One electron in H₅⁴⁺, with neighbouring nuclei 0.5 bohr apart

Nuclei of charges 1, 1, 1, 1 and 1 are fixed in that order on a line, 0.5 bohr apart. In atomic units and in the continuum, an electron has h = −∇²/2 − Σ Zₖ/rₖ. Bound its lowest level E.

Final and intermediate bounds are rounded outwards (lower ones down, upper ones up), with their coefficients and those of P rounded in the safe direction. Gaps come from the printed bounds.

1. The united atom. With kinetic shares 1/5, 1/5, 1/5, 1/5, 1/5, h is an average of atoms of charge 5, so E ≥ −5²/2 = −12.5.

2. One function on each nucleus. With K = (κ² − ∇²)/2, each 1/rₖ is K/κ on e^(−κrₖ) and at most K/(2κ) on its K-orthogonal complement (Coulomb Sturmians). In K's inner product their normalized overlap is S = (1 + κd)e^(−κd) at distance d. So h's nth level is at least −κ²/2 if Σ Zₖ + λₙ ≤ 2κ, where λₙ is the nth largest eigenvalue of SₖₗZₗ.
At κ = 3.51, S is at most 0.4764 (d = 0.5), 0.1349 (d = 1), 0.0324 (d = 1.5) and 0.0072 (d = 2), and λ₁ is at most the largest row sum with the weights 0.59, 0.89, 1, 0.89, 0.59:
nuclei 1 and 5: 1 + (0.89·0.4764 + 0.1349 + 0.89·0.0324 + 0.59·0.0072)/0.59 ≤ 2.004
nuclei 2 and 4: 1 + (1.59·0.4764 + 0.89·0.1349 + 0.59·0.0324)/0.89 ≤ 2.008
nucleus 3: 1 + 1.78·0.4764 + 1.18·0.1349 ≤ 2.008
As 5 + 2.008 ≤ 2·3.51, E ≥ −3.51²/2 ≥ −6.161.

3. Sharing between pairs of nuclei. Take a charge 1/2 from each end of 1–3, 3–5, a charge 1/2 from each end of 1–4, 2–5 and a charge 1/2 from each end of 2–4, and share the kinetic energy in proportion to charge. That makes h an average of diatomics h′ with charges 5/2 and 5/2. Let R be a diatomic's length, and r₁ and r₂ the distances to its ends. Put ξ = (r₁ + r₂)/R, η = (r₂ − r₁)/R, x = η² and ψ = (ξ + c)^σ·e^(−pξ)P(x), with σ = 5R/(2p) − 1. Then h′ψ/ψ + 2p²/R² = (GP/P − f)/(2r₁r₂), where y = 1/(ξ + c),
f = σ[2pc + σ + 1 − 2(p(c² − 1) + cσ)y + (σ − 1)(c² − 1)y²] and GP = (1 − x)(p²P − 2P′ − 4xP″) + 4xP′.
By Barta's inequality, P > 0 and GP ≥ P·max f prove that h′ is at least −2p²/R². P comes from the power series, and a polynomial is nonnegative on [0, 1] if its coefficients' running sums are.
R = 1, p = 1.77: σ = 5/3.54 − 1 ≈ 0.41243, and c = 0.9 gives f ≤ 1.897 − 0.028y + 0.047y² ≤ 1.897 for 0 < y ≤ 1/1.9. P = 1 + 0.617x + 0.111x² has GP − 1.897P = 0.0019 − 0.0003497x + 0.4241856x² − 0.3477519x³, with running sums 0.0019, 0.0015503, 0.4257359, 0.077984. So h′ ≥ −2·1.77²/1² ≥ −6.266.
R = 1.5, p = 2.41: σ = 7.5/4.82 − 1 ≈ 0.55602, and c = 0.896 gives f ≤ 3.267 − 0.025y + 0.049y² ≤ 3.268 for 0 < y ≤ 1/1.896. P = 1 + 1.27x + 0.41x² + 0.06x³ has GP − 3.268P = 0.0001 + 0.117827x + 0.065154x² + 0.291085x³ − 0.348486x⁴, with running sums 0.0001, 0.117927, 0.183081, 0.474166, 0.12568. So h′ ≥ −2·2.41²/1.5² ≥ −5.163.
R = 1, p = 1.77: σ = 5/3.54 − 1 ≈ 0.41243, and c = 0.9 gives f ≤ 1.897 − 0.028y + 0.047y² ≤ 1.897 for 0 < y ≤ 1/1.9. P = 1 + 0.617x + 0.111x² has GP − 1.897P = 0.0019 − 0.0003497x + 0.4241856x² − 0.3477519x³, with running sums 0.0019, 0.0015503, 0.4257359, 0.077984. So h′ ≥ −2·1.77²/1² ≥ −6.266.
Hence E ≥ −0.4·6.266 − 0.4·5.163 − 0.2·6.266 ≥ −5.825.

4. A trial state. Put (1 + s)e^(−s) at nucleus 3, with s = 3r. Its kinetic energy is (3/14)·3², and its potential is 3·v(s), with v = 1/s − (1/s + 19/14 + 5s/7 + s²/7)e^(−2s).
Charge 1 at the centre: v = 9/14.
Charge 2 at distance 0.5: s = 1.5 and v ≥ 0.49656.
Charge 2 at distance 1: s = 3 and v ≥ 0.32064.
So E ≤ (3/14)·3² − 3·(9/14 + 2·0.49656 + 2·0.32064) ≤ −4.903.

Result: −5.825 ≤ E ≤ −4.903. Relative to the trial state's total binding, 4.903, the gaps are 155% (united atom), 25.7% (Sturmians) and 18.8% (pairs of nuclei). A Gaussian basis gives −5.123 (uncertified), 0.702 above the lower bound and 0.22 below the upper. The nuclei repel by 4/0.5 + 3 + 2/1.5 + 1/2 ≥ 12.833, so the total is at least 7.008, above the −1/2 of separated nuclei.

Second case. Nuclei of charges 1, 1, 1, 1 and 1 are fixed in that order on a line, 0.8 bohr apart.

1. The united atom. As in the last case.

2. One function on each nucleus.
At κ = 3.26, S is at most 0.2659 (d = 0.8), 0.0338 (d = 1.6), 0.0036 (d = 2.4) and 0.0004 (d = 3.2), and λ₁ is at most the largest row sum with the weights 0.54, 0.88, 1, 0.88, 0.54:
nuclei 1 and 5: 1 + (0.88·0.2659 + 0.0338 + 0.88·0.0036 + 0.54·0.0004)/0.54 ≤ 1.503
nuclei 2 and 4: 1 + (1.54·0.2659 + 0.88·0.0338 + 0.54·0.0036)/0.88 ≤ 1.502
nucleus 3: 1 + 1.76·0.2659 + 1.08·0.0338 ≤ 1.505
As 5 + 1.505 ≤ 2·3.26, E ≥ −3.26²/2 ≥ −5.314.

3. Sharing between pairs of nuclei. Take a charge 1/2 from each end of 1–3, 3–5, a charge 1/2 from each end of 1–4, 2–5 and a charge 1/2 from each end of 2–4, and share the kinetic energy in proportion to charge. That makes h an average of diatomics h′ with charges 5/2 and 5/2.
R = 1.6, p = 2.53: σ = 8/5.06 − 1 ≈ 0.58103, and c = 0.896 gives f ≤ 3.553 − 0.025y + 0.049y² ≤ 3.554 for 0 < y ≤ 1/1.896. P = 1 + 1.42x + 0.51x² + 0.08x³ has GP − 3.554P = 0.0069 + 0.041698x + 0.162641x² + 0.323293x³ − 0.512072x⁴, with running sums 0.0069, 0.048598, 0.211239, 0.534532, 0.02246. So h′ ≥ −2·2.53²/1.6² ≥ −5.001.
R = 2.4, p = 3.5: σ = 12/7 − 1 ≈ 0.71429, and c = 0.9 gives f ≤ 5.725 + 0.032y + 0.039y² ≤ 5.753 for 0 < y ≤ 1/1.9. P = 1 + 3.248x + 2.361x² + 0.759x³ + 0.141x⁴ has GP − 5.753P = 0.001 + 0.008256x + 0.001417x² − 0.009027x³ + 1.770327x⁴ − 1.72725x⁵, with running sums 0.001, 0.009256, 0.010673, 0.001646, 1.771973, 0.044723. So h′ ≥ −2·3.5²/2.4² ≥ −4.254.
R = 1.6, p = 2.53: σ = 8/5.06 − 1 ≈ 0.58103, and c = 0.896 gives f ≤ 3.553 − 0.025y + 0.049y² ≤ 3.554 for 0 < y ≤ 1/1.896. P = 1 + 1.42x + 0.51x² + 0.08x³ has GP − 3.554P = 0.0069 + 0.041698x + 0.162641x² + 0.323293x³ − 0.512072x⁴, with running sums 0.0069, 0.048598, 0.211239, 0.534532, 0.02246. So h′ ≥ −2·2.53²/1.6² ≥ −5.001.
Hence E ≥ −0.4·5.001 − 0.4·4.254 − 0.2·5.001 ≥ −4.703.

4. A trial state. Put (1 + s)e^(−s) at nucleus 3, with s = 2.4r. Its kinetic energy is (3/14)·2.4², and its potential is 2.4·v(s), with v = 1/s − (1/s + 19/14 + 5s/7 + s²/7)e^(−2s).
Charge 1 at the centre: v = 9/14.
Charge 2 at distance 0.8: s = 1.92 and v ≥ 0.43967.
Charge 2 at distance 1.6: s = 3.84 and v ≥ 0.25742.
So E ≤ (3/14)·2.4² − 2.4·(9/14 + 2·0.43967 + 2·0.25742) ≤ −3.654.

Result: −4.703 ≤ E ≤ −3.654. Relative to the trial state's total binding, 3.654, the gaps are 242% (united atom), 45.4% (Sturmians) and 28.7% (pairs of nuclei). A Gaussian basis gives −3.853 (uncertified). The nuclei repel by 4/0.8 + 3/1.6 + 2/2.4 + 1/3.2 ≥ 8.020, so the total is at least 3.317, above the −1/2 of separated nuclei.